Random isotopes in a harmonic maple-leaf lattice: the zero-point energy

Atoms of mass 1 on the infinite maple-leaf lattice (the 3.3.3.3.6 tiling, whose bonds form disjoint hexagons, disjoint triangles and dimers) have one displacement x each. A site has 2 hexagon bonds, 2 triangle bonds and 1 dimer bond. A bond costs ½K(x_i − x_j)², with K = 1 (hexagon), 1 (triangle) and 1 (dimer), and each site has a tether x². Independently, with probability 2/3, each atom has its mass multiplied by 4.
Bound the quantum ground-state energy per atom, e, with ħ = 1.

Bounds and ranges, including those in percent, are rounded outwards (lower ends down, upper ends up). Gaps and other percentages come from the printed bounds.

Let ξ = 1 or 1/4 be the factor on an atom's inverse mass, so that ξ_k = ⟨ξᵏ⟩ = 1/2, 3/8, 11/32, 43/128, 171/512. With D the force-constant matrix in mass-weighted coordinates, e = ½ tr √D per atom. This is 1.302046 to 1.302047 if every ξ = 1, and 0.651023 to 0.651024 if every ξ = 1/4. It is jointly concave in the ξ's and, as a trace norm, jointly convex in their square roots. By Jensen's inequality, the uniform crystal with ξ = 1/2 gives e ≤ 0.9207, and that with ξ = 4/9 = ⟨√ξ⟩² gives e ≥ 0.8680. The latter is also the energy of two pure domains, up to rounding.

At most μ₀ = 1 mode per atom can have ω > 0. The moments μ_k = tr Dᵏ per atom are sums over closed walks on the atoms. Staying has the weight 7/m, and stepping along a bond −K/m. Using one atom j times brings a factor ξ_j:
μ₁ = 7ξ₁ = 7/2
μ₂ = 49ξ₂ + 5ξ₁² = 157/8
μ₃ = 343ξ₃ + 105ξ₁ξ₂ − 8ξ₁³ = 4371/32
μ₄ = 2401ξ₄ + 980ξ₁ξ₃ + 495ξ₂² − 184ξ₁²ξ₂ + 12ξ₁⁴ = 131601/128
μ₅ = 16807ξ₅ + 8575ξ₁ξ₄ + 8750ξ₂ξ₃ − 1260ξ₁²ξ₃ − 1300ξ₁ξ₂² + 300ξ₁³ξ₂ − 20ξ₁⁵ = 4093587/512

Now 2e sums ω over the modes, and μ_k sums ω²ᵏ. By Hölder's inequality, e ≤ ½√(μ₀μ₁) ≤ 0.9355 and e ≥ ½√(μ₁³/μ₂) ≥ 0.7390. Polynomials that are nonnegative for ω ≥ 0 and have no odd power beyond ω, summed over the modes, do better:
(ω − 1.5)²(ω − 2.5)²(ω² + 8ω + 19.75) = ω⁶ − 20.75ω⁴ + 238.1875ω² − 480ω + 277.734375 ≥ 0, so 960e ≤ 277.734375μ₀ + 238.1875μ₁ − 20.75μ₂ + μ₃, or e ≤ 0.8758.
ω(ω − 1.5)²(ω − 3)²(44ω³ + 396ω² + 1251ω + 1458) = 44ω⁸ − 1026ω⁶ + 8322.75ω⁴ − 33716.25ω² + 29524.5ω ≥ 0, so 59049e ≥ 33716.25μ₁ − 8322.75μ₂ + 1026μ₃ − 44μ₄, or e ≥ 0.8396.

Such polynomials with n double roots need the moments up to μ_2n, and the best roots are Gauss nodes. The moments are exact, from an expansion in the fluctuations of ξ with the listed number of terms.
n | μ_2n/μ_(2n−1) | terms | e ≥ | e ≤ | gap/upper bound | seconds from n − 1 to n
2 | 7.53 | 594 | 0.8488 | 0.8729 | 2.8% | 0.003
3 | 7.92 | 3797 | 0.8631 | 0.8701 | 0.80% | 0.005
4 | 8.12 | 21598 | 0.86669 | 0.86907 | 0.27% | 0.02
5 | 8.26 | 116998 | 0.86840 | 0.86892 | 0.060% | 0.1
6 | 8.37 | 619236 | 0.868696 | 0.868892 | 0.023% | 1
7 | 8.46 | 3226568 | 0.868816 | 0.868881 | 0.0075% | 7
In all, 0.868816 ≤ e ≤ 0.868881.

The random mixture lies 0.090% to 0.098% above two pure domains, so zero-point motion strictly favours demixing. At other probabilities, with n = 6:
probability | μ₁ | μ₂ | e ≥ | e ≤ | excess over domains
0.1 | 6.475 | 48.684375 | 1.237270 | 1.237305 | 0.026% to 0.030%
0.25 | 5.6875 | 40.816 | 1.139940 | 1.140033 | 0.056% to 0.066%
0.5 | 4.375 | 27.984375 | 0.977368 | 0.977509 | 0.08% to 0.10%
0.75 | 3.0625 | 15.504 | 0.814283 | 0.814503 | 0.06% to 0.09%
0.9 | 2.275 | 8.184375 | 0.716334 | 0.716471 | 0.02% to 0.05%